A waveguide of width 2 with three bulges

x | 0 | 3 | 6 | 10 | 12 | 14 | 18 | 21 | 25 | 29 | 32
ceiling | 2 | 1 | 3 | 4 | 3 | 1 | 3 | 3 | 2 | 3 | 2
floor | 0 | 0 | 0 | 0 | 0 | 0 | 0 | 0 | 0 | 0 | 0

Two hard walls run straight between these heights, and level beyond them. Bound the eigenvalues λₙ of −∇² below the continuum.

Bounds are rounded outwards (lower ones down, upper ones up), and all levels with the potential V are rounded down. Gaps and percentages come from the printed numbers.

The continuum's edge is π²/4 = 2.467401. A cross-section of width w costs at least V = π²/w², so the lowest level of −f″ + Vf is a lower bound. Trial states f(x) times the local transverse ground state instead see W = V + (π²(a² + ab + b²)/3 + (a − b)²/4)/w², where a and b are the floor's and ceiling's slopes. So every level of −f″ + Wf is an upper bound (Born–Huang).

x | w | a, b | Ww²
0 to 3 | 2 to 1 | 0, −1/3 | 28π²/27 + 1/36 = 10.26
3 to 6 | 1 to 3 | 0, 2/3 | 31π²/27 + 1/9 = 11.44
6 to 10 | 3 to 4 | 0, 1/4 | 49π²/48 + 1/64 = 10.09
10 to 12 | 4 to 3 | 0, −1/2 | 13π²/12 + 1/16 = 10.75
12 to 14 | 3 to 1 | 0, −1 | 4π²/3 + 1/4 = 13.41
14 to 18 | 1 to 3 | 0, 1/2 | 13π²/12 + 1/16 = 10.75
18 to 21 | 3 | 0, 0 | π² = 9.870
21 to 25 | 3 to 2 | 0, −1/4 | 49π²/48 + 1/64 = 10.09
25 to 29 | 2 to 3 | 0, 1/4 | 49π²/48 + 1/64 = 10.09
29 to 32 | 3 to 2 | 0, −1/3 | 28π²/27 + 1/36 = 10.26

At the energy edge − κ², the solution that decays on the left starts with f′/f = κ. By Sturm, a level lies lower exactly if f has a node or ends with f′/f < −κ. In unit steps, integrate with each step's least V at κ = 1.3, and with its largest W at κ = 1.1. The integration carries unrounded values.

to x | w there | least V | f′/f | largest W | f′/f
1 | 5/3 | 2.467 | 1.300 | 3.695 | 1.538
2 | 4/3 | 3.553 | 1.651 | 5.773 | 2.115
3 | 1 | 5.552 | 2.177 | 10.263 | 2.998
4 | 5/3 | 3.553 | 1.682 | 11.443 | 3.191
5 | 7/3 | 1.813 | 1.085 | 4.119 | 1.727
6 | 3 | 1.097 | 0.693 | 2.102 | 1.013
7 | 13/4 | 0.934 | 0.508 | 1.121 | 0.422
8 | 7/2 | 0.806 | 0.356 | 0.955 | 0.058
9 | 15/4 | 0.702 | 0.204 | 0.824 | −0.423
10 | 4 | 0.617 | 0.028 | 0.718 | −2.262
11 | 7/2 | 0.617 | −0.137 | 0.878 | node
12 | 3 | 0.806 | −0.126 | 1.195 | –
13 | 2 | 1.097 | 0.184 | 3.352 | –
14 | 1 | 2.467 | 1.162 | 13.409 | –
15 | 3/2 | 4.386 | 1.879 | 10.755 | –
16 | 2 | 2.467 | 1.336 | 4.780 | –
17 | 5/2 | 1.579 | 0.956 | 2.689 | –
18 | 3 | 1.097 | 0.667 | 1.721 | –
19 | 3 | 1.097 | 0.596 | 1.097 | –
20 | 3 | 1.097 | 0.575 | 1.097 | –
21 | 3 | 1.097 | 0.568 | 1.097 | –
22 | 11/4 | 1.097 | 0.566 | 1.334 | –
23 | 5/2 | 1.305 | 0.685 | 1.615 | –
24 | 9/4 | 1.579 | 0.857 | 1.993 | –
25 | 2 | 1.950 | 1.054 | 2.523 | –
26 | 9/4 | 1.950 | 1.079 | 2.523 | –
27 | 5/2 | 1.579 | 0.924 | 1.993 | –
28 | 11/4 | 1.305 | 0.768 | 1.615 | –
29 | 3 | 1.097 | 0.624 | 1.334 | –
30 | 8/3 | 1.097 | 0.583 | 1.443 | –
31 | 7/3 | 1.388 | 0.735 | 1.885 | –
32 | 2 | 1.813 | 0.976 | 2.566 | –

The first ends above −1.3 with no node, so no level is below 0.7774. The second has a node, so λ₁ ≤ 1.258. These and finer steps give these levels, where with V only the first is a bound:

step | levels with V | with W
1 | 0.8368, 1.244, 1.274, 1.402, 1.633, 1.794, 1.959, 2.169, 2.4226 | 1.043, 1.366, 1.672, 1.743, 1.970, 2.3996
1/4 | 0.8874, 1.276, 1.371, 1.490, 1.728, 1.959, 2.096, 2.294 | 0.9677, 1.320, 1.531, 1.604, 1.846, 2.237, 2.244, 2.4401
1/32 | 0.9044, 1.287, 1.403, 1.520, 1.758, 2.013, 2.138, 2.333 | 0.9493, 1.308, 1.496, 1.570, 1.814, 2.178, 2.200, 2.4002

Cutting off a lead 1.5 widths down with a Robin wall of coefficient κ leaves a tail that costs at least its threshold minus κ². So λₙ is at least the smaller of that and the cut region's n-th level, which finite elements bound by Lehmann–Goerisch. The same functions, with tails that decay at the rate κ, give upper bounds. Binding is the edge minus the upper bound.

n | κ | lower | upper | binding/edge | gap/binding
1 | 1.236 | 0.937754 | 0.937755 | 62.0% | 6.5×10⁻⁵%
2 | 1.078 | 1.30341 | 1.30342 | 47.2% | 0.00086%
3 | 0.9946 | 1.47793 | 1.47794 | 40.1% | 0.0010%
4 | 0.9549 | 1.55521 | 1.55522 | 37.0% | 0.0011%
5 | 0.816 | 1.80139 | 1.80140 | 27.0% | 0.0015%
6 | 0.5809 | 2.12988 | 2.12989 | 13.7% | 0.0030%
7 | 0.5328 | 2.18345 | 2.18346 | 11.5% | 0.0035%
8 | 0.2938 | 2.38100 | 2.38102 | 3.50% | 0.023%

Neumann cuts at x = 0 and 32 leave level 9 at or above 2.727, so exactly eight levels lie below the edge. Of the binding energies of the first eight, in steps of 1/32, V gives 102%, 101%, 108%, 104%, 107%, 135%, 116% and 156%, and W gives 99%, 100%, 98%, 98%, 98%, 86%, 94% and 78%.